Exactly solvable pieces for the mixed-spin (1/2, 1) Heisenberg model on the rutile net, J = (−1/2, 1)

Spins 1/2 (A sites) and 1 (B sites) sit on the infinite rutile net (six- and three-coordinated sites). Its 3D cell has six sites (A1, A2, B1 to B4), and B3(−1,1,0) is B3 shifted by (−1,1,0) cells. Each cell's twelve bonds form two symmetry classes:
class 1, J₁ = −1/2: A1–B1, A1–B4, A2–B2, A2–B3(−1,1,0) (making three-site paths)
class 2, J₂ = 1: A1–B2, A1–B2(0,0,−1), A1–B3, A1–B3(0,0,−1), A2–B1(−1,0,0), A2–B1(−1,0,1), A2–B4(0,1,0), A2–B4(0,1,1) (making one-dimensional strands)
H = Σ J Sᵢ·Sⱼ counts each bond once, with ħ = 1. Bound the ground-state energy per site, e.

Decimal bounds are rounded outwards (lower ones down, upper ones up). Gaps and percentages come from the printed numbers.

Let cₖ be the mean of ⟨S·S⟩ over class k. The classes have 2/3 and 4/3 bonds per site, so e = −(1/3)c₁ + (4/3)c₂. An operator inequality on a small piece, averaged over its symmetry copies, constrains c₁ and c₂ in any state. Minimizing e under such constraints gives a lower bound. A piece's sites are numbered as listed, and a sum of spins shares its letter with its quantum number.

Single bonds allow −1 ≤ c₁, c₂ ≤ 1/2 for spins 1/2 and 1, so e ≥ −3/2, with the optimum c = (1/2, −1).

Stars.
(a) On the four-arm star {A1, B2, B3, B2(0,0,−1), B3(0,0,−1)}, K = S₂+S₃+S₄+S₅ and T = S₁+K give S₁·K = (1/2)T(T+1) − (1/2)K(K+1) − 3/8, with minimum −5/2 at (K, T) = (4, 7/2) (next −2 at (3, 5/2), then −3/2 at (2, 3/2)). Its four bonds of class 2 give 4c₂ ≥ −5/2, which the last optimum's −4 violates.
By c₁ ≤ 1/2 and (a), e = (1/3)(−c₁) + (1/3)(4c₂) ≥ −1/6 − 5/6 = −1, now at c = (1/2, −5/8).

Complete multipartite pieces.
(b) On the square {A1, A1(0,0,1), B2, B3} (opposite corners first), K = S₁+S₂, L = S₃+S₄ and T = K+L give K·L = (1/2)T(T+1) − (1/2)L(L+1) − (1/2)K(K+1), with minimum −3 at (K, L, T) = (1, 2, 1) (next −2 at (1, 1, 0)). Its four bonds of class 2 give 4c₂ ≥ −3, which the last optimum's −5/2 satisfies.
They gain nothing, as c = (1/2, −5/8) still satisfies the one inequality kept for these pieces.

Trial states give upper bounds.
Put A2, B2 and B3 down and A1, B1 and B4 up in every cell. Then 0 of 4 and 8 of 8 bonds are antiparallel, so c = (1/2, −1/2) and e ≤ −5/6 < −0.8333.
On each antiparallel bond, with i up and j down, now apply exp(−2iθ SˣᵢSʸⱼ), and write s = sin θ, u = cos θ. These gates commute, and a partner of spin S shortens a site's mean spin by u^(2S). Summing 2S over a site's partners gives m = 8 (A1, A2) and 2 (B1, B2, B3, B4). With g = uᵐ⁻¹, a gated bond's ⟨S·S⟩ is multiplied by gᵢgⱼ + s(gᵢ + gⱼ), and any other's by u^(2S) for each partner that its ends don't share:
  c₁ = (1/2)u¹⁰
  c₂ = −(1/2)u⁸ − (1/2)su − (1/2)su⁷
At s = 0.17, c ≈ (0.4318, −0.6051) and e ≤ −0.9507.

Each row keeps the pieces above it, except in the last column. Gaps run from the exact fractions above to the −0.9507 of the gated state, relative to its magnitude.
pieces added | inequalities kept for these pieces (the strongest for each left side) | e ≥ | gap | e ≥ from these and single bonds
single bonds | 4 | −1.5000 | 58% | −1.5000
stars | 6 | −1.0000 | 5.2% | −1.0000
complete multipartite pieces | 1 | −1.0000 | 5.2% | −1.1667
The last column also rests on:
  for complete multipartite pieces, e = (1/3)(−c₁) + (1/3)(4c₂) ≥ −1/6 − 1 = −7/6
Of the inequalities kept in all rows together, five aren't printed above, as no bound in the table needs them.

So −1.0000 ≤ e ≤ −0.9507. The gated state leaves slack 0.0682 in c₁ ≤ 1/2 and 0.0796 in (a). Multiplied by 1/3 and 1/3, that is 46% and 54% of the gap of 0.0493. With e ≤ −0.9507, the inequalities above force c₁ ≥ 0.352; −0.625 ≤ c₂ ≤ −0.588. Separable pairs have c₂ ≥ −1/2, so there are entangled bonds in class 2.